H₂⁺ at a bond length of 1 in a spheroidal cavity, lowest σu state: from a local energy fitted at a few configurations to a proof

An electron moves around two fixed nuclei on the z axis: A, of charge 1, at z = −0.5, and B, of charge 1, at z = 0.5. Its distances are a from A and b from B. A hard wall confines it to a + b ≤ 5. E is the lowest level with angular momentum 0 about the z axis that is odd in z. In atomic units, without the constant Coulomb energy between A and B,
  H = −∇²/2 + V, with V = −1/a − 1/b.
A large variational calculation gives E ≈ −0.14410 (computed). The task is to prove a lower bound without a basis set.

Use the prolate spheroidal coordinates λ = a + b and μ = a − b, and let p = λ² − μ², so that 1 ≤ λ ≤ 5, −1 ≤ μ ≤ 1 and V = −4λ/p. The lowest state is unique and has no nodes beyond those that its symmetry forces, so it is χ times a function of λ and μ that is even in μ, where χ = z. As ∇²χ = 0, ∇²(χf) = χΔf, where Δf = ∇²f + 2∇χ·∇f/χ. Then
  |∇λ|² = 4(λ² − 1)/p, |∇μ|² = 4(1 − μ²)/p, ∇λ·∇μ = 0, Δλ = 16λ/p − 8/(λp), Δμ = 8/(μp) − 16μ/p.

The local energy of φ = χ exp(−S) is
  W = Hφ/φ = V + ΔS/2 − |∇S|²/2.
For any state ψ of this form, integration by parts gives ⟨ψ|H − W|ψ⟩ = ∫|∇ψ − ψ∇φ/φ|²/2 ≥ 0, so E ≥ inf W (Barta's inequality). Here S must be finite inside the region. It may have cusps, but no kink across a surface, which would add a delta function to W. It is easy to choose the coefficients that maximize the lowest W on a sample of configurations, but that proves nothing, since the optimum tends to push W down wherever it is not sampled. So minimize W numerically to find a counterexample, a simple configuration where W is lower, add it to the sample, and optimize again. The coefficients are rounded one at a time, optimizing the rest again. Rounding can lower W a little. The final bound is a round number just below inf W, and its gap to E comes from the printed numbers. Where W can diverge, the constraint is that its leading coefficient is not negative. Limits are for ε → 0⁺.

Take S = αλ + β ln(5 − λ) + γ/λ + δμ² + η/λ², for which
  W = 12η(λ² − 1)/(λ⁴p) + 8η/(λ⁴p) + 4γ(λ² − 1)/(λ³p) + 4γ/(λ³p) − 16η/(λ²p) − 4(α + 2γ)/(λp) + 4δ(1 − μ²)/p + 8δ/p + 4(2α − 1)λ/p − 16δμ²/p − 8δ²μ²(1 − μ²)/p + 4β/(λp(5 − λ)) − 8βλ/(p(5 − λ)) − 2β(λ² − 1)/(p(5 − λ)²) − 2(λ² − 1)(−2η/λ³ − γ/λ² + α − β/(5 − λ))²/p.
The last three terms of S were picked by scanning about 30 simple ones, with constants sized from the variational wave function. That scan already optimized S over all configurations, and proved E ≥ −0.1476 with
  S = 0.3755λ − ln(5 − λ) − 0.5/λ − 0.0074μ² + 0.07/λ².
Here the coefficients are found again from a sample, and the known optimum's gap to E sets how finely to round, and when to stop.

Begin with a sample of typical configurations, drawn at random from the variational wave function and moved to the nearest points of a coarse grid:
  λ = 1.5, μ = 0.5 (0.50 from B): W ≈ −3 + 4.66667α − 1.43537β − 1.33333γ + 3.5δ − 1.28395η − (1.11803α − 0.319438β − 0.496904γ − 0.662539η)² − (0.866025δ)²
  λ = 3, μ = 1 (on the axis, 1.0 from B): W ≈ −1.5 + 2.83333α − 1.91667β − 0.166667γ − δ − 0.0617284η − (1.41421α − 0.707107β − 0.157135γ − 0.104757η)²
  λ = 2, μ = 0.5 (0.75 from B): W ≈ −2.1333 + 3.7333α − 1.4222β − 0.53333γ + 1.8667δ − 0.33333η − (1.2649α − 0.42164β − 0.31623γ − 0.31623η)² − (0.63246δ)²
  λ = 2, μ = 1 (on the axis, 0.50 from B): W ≈ −2.6667 + 4.6667α − 1.7778β − 0.66667γ − 2.6667δ − 0.41667η − (1.4142α − 0.4714β − 0.35355γ − 0.35355η)²
  λ = 4, μ = 1 (on the axis, 1.5 from B): W ≈ −1.06667 + 2.06667α − 4.06667β − 0.0666667γ − 0.533333δ − 0.0177083η − (1.41421α − 1.41421β − 0.0883883γ − 0.0441942η)²
  λ = 3, μ = 0.5 (1.3 from B): W ≈ −1.3714 + 2.5905α − 1.7524β − 0.15238γ + 0.8δ − 0.056437η − (1.3522α − 0.67612β − 0.15025γ − 0.10017η)² − (0.41404δ)²
  λ = 1.5, μ = 1 (on the axis, 0.25 from B): W ≈ −4.8 + 7.46667α − 2.2966β − 2.13333γ − 6.4δ − 2.05432η − (1.41421α − 0.404061β − 0.628539γ − 0.838052η)²
  λ = 1.2, μ = 1 (on the axis, 0.10 from B): W ≈ −10.90909 + 14.24242α − 3.886511β − 7.575758γ − 18.18182δ − 10.69725η − (1.414214α − 0.3721615β − 0.9820928γ − 1.636821η)²
The last two were added one at a time, because the fits to smaller samples lost too much in rounding.

Round 1. The best coefficients for the sample are about η = 2.8, δ = −0.005, γ = −4.9703, β = −1.7008 and α = −0.22597, and the lowest W in it is then −0.0989. That is above the computed E, so W must be lower somewhere else.
A counterexample is λ = 5 − ε, μ = 1 (at the wall, on the axis, 2.0 from B), where
  ε²W → −2β² − 2β.
With these coefficients that is −2.4, so W → −∞. Add it to the sample.

Round 2. The best coefficients for the sample are about η = 0.049, δ = −0.00736, γ = −0.459, β = −1 and α = 0.38162, and the lowest W in it is then −0.1473.
A counterexample is λ = 1.3, μ = 1 (on the axis, 0.15 from B), where
  W ≈ −7.5362 + 10.613α − 3.0145β − 4.4593γ − 11.594δ − 5.46η − (1.4142α − 0.38222β − 0.83681γ − 1.2874η)².
With these coefficients that is −0.1518. Add it to the sample.

Round 3. The best coefficients for the sample are about η = 0.073, δ = −0.0074, γ = −0.503, β = −1 and α = 0.3752, and the lowest W in it is then −0.1474.
A counterexample is λ = 1 + ε, μ = 1 (at B), where
  εW → 2α − β/2 − 2γ − 4δ − 4η − 2.
With these coefficients that is −0.0060, so W → −∞. Add it to the sample.

Round 4. The best coefficients for the sample are about η = 0.068, δ = −0.00736, γ = −0.495, β = −1 and α = 0.3763, and the lowest W in it is then −0.1474.
No configuration is much lower now. With S = 0.3763λ − ln(5 − λ) − 0.495/λ − 0.00736μ² + 0.068/λ², the inequality W ≥ −0.1477, with its denominators cleared, was verified rigorously for all configurations by Bernstein subdivision. That proves E ≥ −0.1477, which leaves a gap of 0.0036 to the computed E. This bound is worse than the −0.1476 that the scan had already proved. Without rounding, the lowest W in the sample could reach −0.1474 (computed). So no coefficients can give more than about that, and the rest of the gap needs more terms.